Casimir inequalities for a spin-(3/2, 1, 1, ½) Heisenberg strip with four sites and two triangles per cell

Each cell n ∈ ℤ has spins aₙ, bₙ, cₙ and dₙ of lengths 3/2, 1, 1 and ½ (ħ = 1), and

H = Σₙ [aₙ·bₙ + aₙ·cₙ + aₙ·aₙ₊₁ + bₙ·cₙ + bₙ·dₙ + cₙ·dₙ].

Bound the ground-state energy per cell, e, in exact rationals by adding angular momenta.

Bounds and percentage ranges are rounded outwards (lower ends down, upper ends up). The gap and percentages come from the printed bounds.

Averaged over n, let x = ⟨aₙ·bₙ + aₙ·cₙ⟩/2, y = ⟨aₙ·aₙ₊₁⟩, z = ⟨bₙ·cₙ⟩ and u = ⟨bₙ·dₙ + cₙ·dₙ⟩/2, so that e = 2x + y + z + 2u. A block here is two groups of spins, with one coupling inside each and one between them. The pairs in a group of total length A add up to [A(A + 1) − Σs(s + 1)]/2, and groups of lengths A ≥ B have a scalar product in [−B(A + 1), AB]. A block's lowest level, averaged over its images under the lattice's symmetries, is a linear inequality on the means, and a linear program combines these.

Single bonds give x ≥ −5/2, y ≥ −15/4, z ≥ −2 and u ≥ −1, so e ≥ −5 − 15/4 − 2 − 2 = −51/4 = −12.75.

Blocks of three spins:
- (a₁ + b₁ + c₁)² ≥ 3/4 (spin ½ or more) puts its three pairs' sum at or above (3/4 − 15/4 − 2×2)/2, so 2x + z ≥ −7/2 (the last optimum had −7).
- a₂·(a₁ + a₃) ≥ −3/2×(3 + 1), so y ≥ −3 (was −15/4).
- d₁·(b₁ + c₁) ≥ −½×(2 + 1), so u ≥ −3/4 (was −1).
Then e = (2x + z) + y + 2u ≥ −7/2 − 3 − 3/2 = −8. An optimal point is x = −9/4, y = −3, z = 1, u = −3/4.

Blocks of up to four spins:
- a₁·(b₁ + c₁ + a₂) ≥ −3/2×(7/2 + 1), so 2x + y ≥ −27/4 (was −15/2).
- a₂·(a₁ + b₂ + a₃) ≥ −3/2×(4 + 1), so x + 2y ≥ −15/2 (was −33/4).
- With b₁ + c₁ of length 0, 1 or 2, 2 (a₁ + d₁)·(b₁ + c₁) + 3 b₁·c₁ is at least 0 − 6 = −6, −6 − 3 = −9 or −12 + 3 = −9, so 4x + 3z + 4u ≥ −9.
- With b₁ + c₁ of length 0, 1 or 2, 4 d₁·(b₁ + c₁) + b₁·c₁ is at least 0 − 2 = −2, −4 − 1 = −5 or −6 + 1 = −5, so z + 8u ≥ −5.
Then e = (1/5)(2x + y) + (2/5)(x + 2y) + (3/10)(4x + 3z + 4u) + (1/10)(z + 8u) ≥ −27/20 − 3 − 27/10 − 1/2 = −151/20 = −7.55. An optimal point is x = −2, y = −11/4, z = 3/5, u = −7/10.

Blocks of five spins:
- a₂·(a₁ + b₂ + c₂ + a₃) ≥ −3/2×(5 + 1), so x + y ≥ −9/2 (was −19/4).
Then e = (3/5)(x + y) + (1/5)(x + 2y) + (3/10)(4x + 3z + 4u) + (1/10)(z + 8u) ≥ −27/10 − 3/2 − 27/10 − 1/2 = −37/5 = −7.4. An optimal point is x = −3/2, y = −3, z = −1/5, u = −3/5. Such blocks of six gain nothing in x, y, z and u alone.

Bring in the uncoupled p = ⟨aₙ·bₙ₊₁ + aₙ·cₙ₊₁ + bₙ·aₙ₊₁ + cₙ·aₙ₊₁⟩/4, which must cancel in the end:
- With b₁ + c₁ + a₂ of length ½, 3/2, 5/2 or 7/2, 7 a₁·(b₁ + c₁ + a₂) + 3 (b₁·c₁ + b₁·a₂ + c₁·a₂) is at least −35/4 − 21/2 = −77/4, −105/4 − 6 = −129/4, −147/4 + 3/2 = −141/4 or −189/4 + 12 = −141/4, so 14x + 7y + 3z + 6p ≥ −141/4.
- With b₁ + c₁ of length 0, 1 or 2, −4 a₂·(b₁ + c₁) + 3 b₁·c₁ is at least 0 − 6 = −6, −6 − 3 = −9 or −12 + 3 = −9, so 3z − 8p ≥ −9.
Then e = (1/7)(14x + 7y + 3z + 6p) + (1/4)(z + 8u) + (3/28)(3z − 8p) ≥ −141/28 − 5/4 − 27/28 = −29/4 = −7.25. An optimal point is x = −21/16, y = −3, z = −1/2, u = −9/16, p = 15/16.

All two-group blocks of up to six among nine consecutive spins (ordered a₁, b₁, c₁, d₁, a₂, …), with 18 unknowns, stay at −29/4. The uncoupled p was picked with hindsight, by trying subsets of the means in this program's certificate.

From above, take products of blocks in which two groups at full length are coupled to their least total spin. The projection theorem gives the moments, and a bond between blocks has their product. Periods of 1 and 2 cells were searched.
- Single spins, repeated every two cells: point a₁, d₁, b₂, c₂ up and b₁, c₁, a₂, d₂ down. Then x = −3/2, y = −9/4, z = 1 and u = −1/2, so e ≤ −21/4 = −5.25.
- Pairs: nothing lower was found.
- Up to five spins, repeated every two cells: couple b₁ + c₁ (spin 2) with d₁ to total spin 3/2, pointing down, so that, for example, ⟨b₁·d₁⟩ = −3/4, ⟨bᶻ₁⟩ = −9/10 and ⟨dᶻ₁⟩ = 3/10; likewise b₂ + c₂ with d₂, pointing up; point a₁ up and a₂ down. Then x = −27/20, y = −9/4, z = 1 and u = −3/4, so e ≤ −109/20 = −5.45.

Numerically, locally translation-invariant density matrices on 7 spins certify e ≥ −7.143 (1 s for the best cluster tried), and a matrix-product state of bond dimension 32 certifies e ≤ −6.546 (2 s). The gap between the rational bounds −29/4 and −109/20 is 1.80, about 27% of |e| ≈ 6.546. By the numerical bounds, the rational lower bound's own error is 5 to 40% of that gap.

The matrix-product state has x = −1.887, y = −2.306, z = 1.000, u = −0.733 and p = 1.273 (uncertified). Its excess over −29/4, which includes its own error, is the sum of each inequality's slack times its multiplier:

inequality | slack | multiplier | product
14x + 7y + 3z + 6p ≥ −141/4 | 3.328 | 1/7 | 0.475
z + 8u ≥ −5 | 0.136 | 1/4 | 0.034
3z − 8p ≥ −9 | 1.816 | 3/28 | 0.195

These products, from the rounded means, add up to 0.704.

With coupling J on the u bonds, e = 2x + y + z + 2Ju. Leaving out the uncoupled pairs, the inequalities above give:

J | optimal x, y, z, u | e ≥
0 to 2/3 | −3/2, −3, −1/2, −3/8 | −13/2 − (3/4)J
2/3 to 3/2 | −3/2, −3, −1/5, −3/5 | −31/5 − (6/5)J
3/2 to 4 | −9/4, −9/4, 1, −3/4 | −23/4 − (3/2)J